Electron capture from Li²⁺ (n = 3) into O⁷⁺ (n = 7)

An electron in ℝ³ has H = −½Δ − 8/r_A − 3/r_B in atomic units, with A and B fixed R apart. In ξ = (r_A+r_B)/R and η = (r_B−r_A)/R, the level 7hπ of OLi¹⁰⁺ has axial angular momentum m = 1, one node in ξ and 4 nodes in η, and 8iπ has one more in η (the names are those of the united atom). How close do their energies E come for 20 ≤ R ≤ 35?

Bounds are rounded outwards (lower ones down, upper ones up). Percentages and the tables' bounds on the gap come from the printed numbers.

A's n = 7 parabolic state with n₁ = 1, n₂ = 4 has E ≈ −32/49 − 3/R − 189/(16R²) − 441/(64R³), and B's n = 3 state with n₂ = 0 has E ≈ −1/2 − 8/R + 12/R² + 8/R³. To order 1/R these uncertified curves meet at 5/(15/98) = 32.7, and with all their terms at 26.7. Their combinations have 4 + 0 = 4 or 5 nodes in η.

With E = −2p²/R², 2r_Ar_B(H−E) is the sum of X = −∂(ξ²−1)∂ + 1/(ξ²−1) + p²(ξ²−1) − 11Rξ on ξ > 1 and Y = −∂(1−η²)∂ + 1/(1−η²) + p²(1−η²) − 5Rη on |η| < 1. Both levels use X's second eigenvalue α, with Y's fifth or sixth β. Those never coincide, so 7hπ and 8iπ can't cross. As α + β grows with p and vanishes at a level, the level is above a trial energy exactly when α + β > 0 there. On Laguerre and Legendre series, X and Y are diagonal plus a sum of squares. Dropping the squares beyond a cut gives exact floors under α and β, and zeroing the coefficients beyond it gives ceilings.
At R = 26.925 and p = 16.828125, 7hπ has α ≤ −190.78195 and β ≤ 190.78185, so α + β ≤ −0.0001, and 8iπ has α ≥ −190.78196 and β ≥ 190.78204, so α + β ≥ 0.00008. In Y, 283.2(1−η²) − 134.6η crests at η = −0.24 with the value 299.2, 108.4 above 7hπ's β ≈ 190.8, so the electron has to tunnel from B to A.

At 26.925, cuts at N Laguerre and L Legendre terms give:
N | L | 7hπ | 8iπ | apart by at least | time
4 | 21 | [−0.7830, −0.7812] | [−0.7815, −0.7809] | overlap | 10 ms
4 | 24 | [−0.78141, −0.78123] | [−0.78136, −0.78123] | overlap | 10 ms
5 | 24 | [−0.781269, −0.781250] | [−0.781251, −0.781246] | overlap | 10 ms
5 | 27 | [−0.78125124, −0.78125042] | [−0.78125027, −0.78124952] | 0.00000015 | 20 ms
6 | 27 | [−0.781250553, −0.781250507] | [−0.781249651, −0.781249605] | 0.000000856 | 20 ms
6 | 30 | [−0.781250515, −0.781250512] | [−0.781249613, −0.781249610] | 0.000000899 | 20 ms

From 20 to 35 the two trade places. The last column has each one's probability (uncertified) of being on B's side of the crest in Y's potential.
R | 7hπ | 8iπ | gap ≤ | on B
20 | [−0.873, −0.872] | [−0.835, −0.834] | 0.039 | >0.99, <0.01
26.9245 | [−0.7812552, −0.7812551] | [−0.7812527, −0.7812526] | 2.6×10⁻⁶ | 0.97, 0.03
26.9249 | [−0.7812514, −0.7812513] | [−0.7812504, −0.7812503] | 1.1×10⁻⁶ | 0.74, 0.26
26.925 | [−0.7812505126, −0.7812505125] | [−0.7812496107, −0.7812496106] | 9.02×10⁻⁷ | 0.52, 0.48
26.9251 | [−0.78124980, −0.78124979] | [−0.78124880, −0.78124879] | 1.1×10⁻⁶ | 0.29, 0.71
26.9255 | [−0.7812475, −0.7812474] | [−0.7812451, −0.7812450] | 2.5×10⁻⁶ | 0.04, 0.96
35 | [−0.749, −0.748] | [−0.719, −0.718] | 0.031 | <0.01, >0.99

A table says nothing between its rows, but the product RE falls as R grows, by the virial theorem. So on a stretch [x, y] the gap is at least (y × 8iπ's floor at y − x × 7hπ's ceiling at x)/y. For instance,
on [33.8, 35], (33.8×0.752 − 35×0.719)/35 ≥ 0.00721;
on [32.8, 33.8], (32.8×0.755 − 33.8×0.727)/33.8 ≥ 0.00566;
on [31.88, 32.8], (31.88×0.759 − 32.8×0.734)/32.8 ≥ 0.00371;
on [26.925012, 26.925027], (26.925012×0.78125042 − 26.925027×0.78124941)/26.925027 ≥ 5.74×10⁻⁷;
on [26.924997, 26.925012], (26.924997×0.78125053 − 26.925012×0.78124952)/26.925012 ≥ 5.74×10⁻⁷;
on [26.924982, 26.924997], (26.924982×0.78125065 − 26.924997×0.78124964)/26.924997 ≥ 5.74×10⁻⁷;
on [20.24, 21.22], (20.24×0.868 − 21.22×0.823)/21.22 ≥ 0.00491;
on [20, 20.24], (20×0.872 − 20.24×0.832)/20.24 ≥ 0.0296.
154 stretches prove a gap of at least 5.00×10⁻⁷, 215 stretches (3.7 s) prove 8.30×10⁻⁷, and 363 stretches (7.1 s) prove 8.90×10⁻⁷. So the least gap is in [8.90×10⁻⁷, 9.02×10⁻⁷], which fixes it to 1.3%; its top end is 0.00018% of Li²⁺'s n = 3 binding energy.

The slopes of the two series differ by 5/R² − 47.6/R³ − 44.7/R⁴ = 0.00438 at R = 26.9. With that, Landau–Zener theory (no bound) gives even odds of capture in one passage at the radial speed π(9.02×10⁻⁷)²/(2 ln 2 × 0.00438) = 4.2×10⁻¹⁰.